Enclosing the natural occupation numbers of CaSe

CaSe has a bond of 2.45 Å, with z pointing from Ca to Se. Ĥ is the Coulomb Hamiltonian of 8 electrons (46 more are frozen) in 9 orbitals: 12σ² 13σ² 6π⁴ of Hartree–Fock (RHF) in cc-pVTZ, and the span of their 5 most occupied MP2 natural virtuals. Its rounded integrals define a finite-basis problem, not the continuum one. Energies are in mEh, with totals counted from E(RHF) = −3076.676 Eh. The Fock levels are 12σ −723 (85% on Se), 13σ −267 (86% on Se), 6π −247 (92% on Se), 14σ 223, 7π 330 and 2δ 610. Percentages are uncertified weights of orbitals on atoms and, below, of vectors in excitations i → a of the RHF determinant (only the largest are listed).

ψ is the lowest of 1380 ¹A₁ states (in C₂v), and n₁ ≥ … ≥ n₉ are the eigenvalues of its spin-summed one-electron density matrix. Given sharp floors L under its energy and β under the next level, bound them from the energies E and occupations of trial states φ: the normalized Møller–Plesset wavefunctions through a given order. Bounds are rounded outwards. Widths are taken from the printed bounds; other table entries, intermediate steps and diagnostics use unrounded values.

As an exception, sums of occupations come from their rounded bounds. The margin (±) from Weyl's inequality is rounded up.

The second ¹A₁ level (70% 13σ → 14σ), rounded down, is β = 210. A verified Cholesky factorization of Ĥ − β plus a rank-one term proves that only ψ lies below it (this step needs the whole matrix, and is not timed below). A converged Temple bound gives L ≈ −79.71046. By Eckart, the angle between φ and ψ has sin²θ ≤ (E − L)/(β − L). Half of any orbital's occupation is a probability, sin²α, and no measurement separates two states by more than their angle, so α moves by at most θ. By min–max this holds for each n_k.

Order 2 lies 0.78043 above L, so θ ≤ arcsin √(0.78043/289.710) ≈ 0.05193. Its n₅ = 0.0322 has α = 0.1272, so ψ's lies between 2 sin²(0.1272 − θ) and 2 sin²(0.1272 + θ), in [0.011, 0.064]. Its n₄ = 1.9565 has α = 1.4229, so ψ's lies between 2 sin²(1.4229 − θ) and 2 sin²(1.4229 + θ), in [1.921, 1.982]. Weyl's inequality with the trace distance gives only n₅ = 0.0322 ± 0.104, which does not even prove it positive. The last column divides by the uncertified true n₅ = 0.0362.
φ | dimension | ms to find φ | E − L | θ ≤ | true θ (uncertified) | n₄ of φ | of ψ | n₅ of φ | of ψ | width/n₅
RHF | 1 | <0.1 | 79.7 | 0.553 | 0.27 | 2 | [1.449, 2] | 0 | [0, 0.551] | 15
order 1 | 68 | 3 | 6.30 | 0.148 | 0.075 | 1.9645 | [1.845, 2] | 0.0275 | [0, 0.138] | 3.8
order 2 | 723 | 6 | 0.780 | 0.0520 | 0.028 | 1.9565 | [1.921, 1.982] | 0.0322 | [0.011, 0.064] | 1.5
order 3 | 1334 | 12 | 0.106 | 0.0192 | 0.012 | 1.9525 | [1.940, 1.964] | 0.0349 | [0.025, 0.046] | 0.58
order 4 | 1380 | 21 | 0.0187 | 0.00805 | 0.0051 | 1.9518 | [1.9467, 1.9567] | 0.0354 | [0.0312, 0.0398] | 0.24
order 6 | 1380 | 30 | 0.000843 | 0.00171 | 0.0011 | 1.9510 | [1.9499, 1.9521] | 0.0361 | [0.0351, 0.0370] | 0.052
order 8 | 1380 | 39 | 4.32×10⁻⁵ | 0.000387 | 0.00025 | 1.9509 | [1.95063, 1.95112] | 0.0362 | [0.03597, 0.03639] | 0.012

With order 8's θ ≤ 0.000387:
occupation | φ's natural orbital | in φ | α | in ψ
n₁ | 96% 12σ | 1.99576 | 1.52474 | [1.99568, 1.99584]
n₂, n₃ | 100% 6π | 1.95615 | 1.42218 | [1.95592, 1.95638]
n₄ | 96% 13σ | 1.95088 | 1.41343 | [1.95063, 1.95112]
n₅ | 100% 14σ | 0.03618 | 0.13491 | [0.03597, 0.03639]
n₆, n₇ | 100% 7π | 0.03501 | 0.13270 | [0.03480, 0.03522]
n₈, n₉ | 100% 2δ | 0.01743 | 0.09348 | [0.01728, 0.01758]

The weak occupations, from n₅ on, add up to [0.1401, 0.1420], while 8 less the others gives [0.1402, 0.1419]. Between 0.02 and 1.98, a common rule for choosing active orbitals, lie n₂ to n₇, and provably no others. Lowering L by 0.1 would widen n₅ to [0.026, 0.047], by 1 to [0.011, 0.075] and by 10 to [0, 0.197].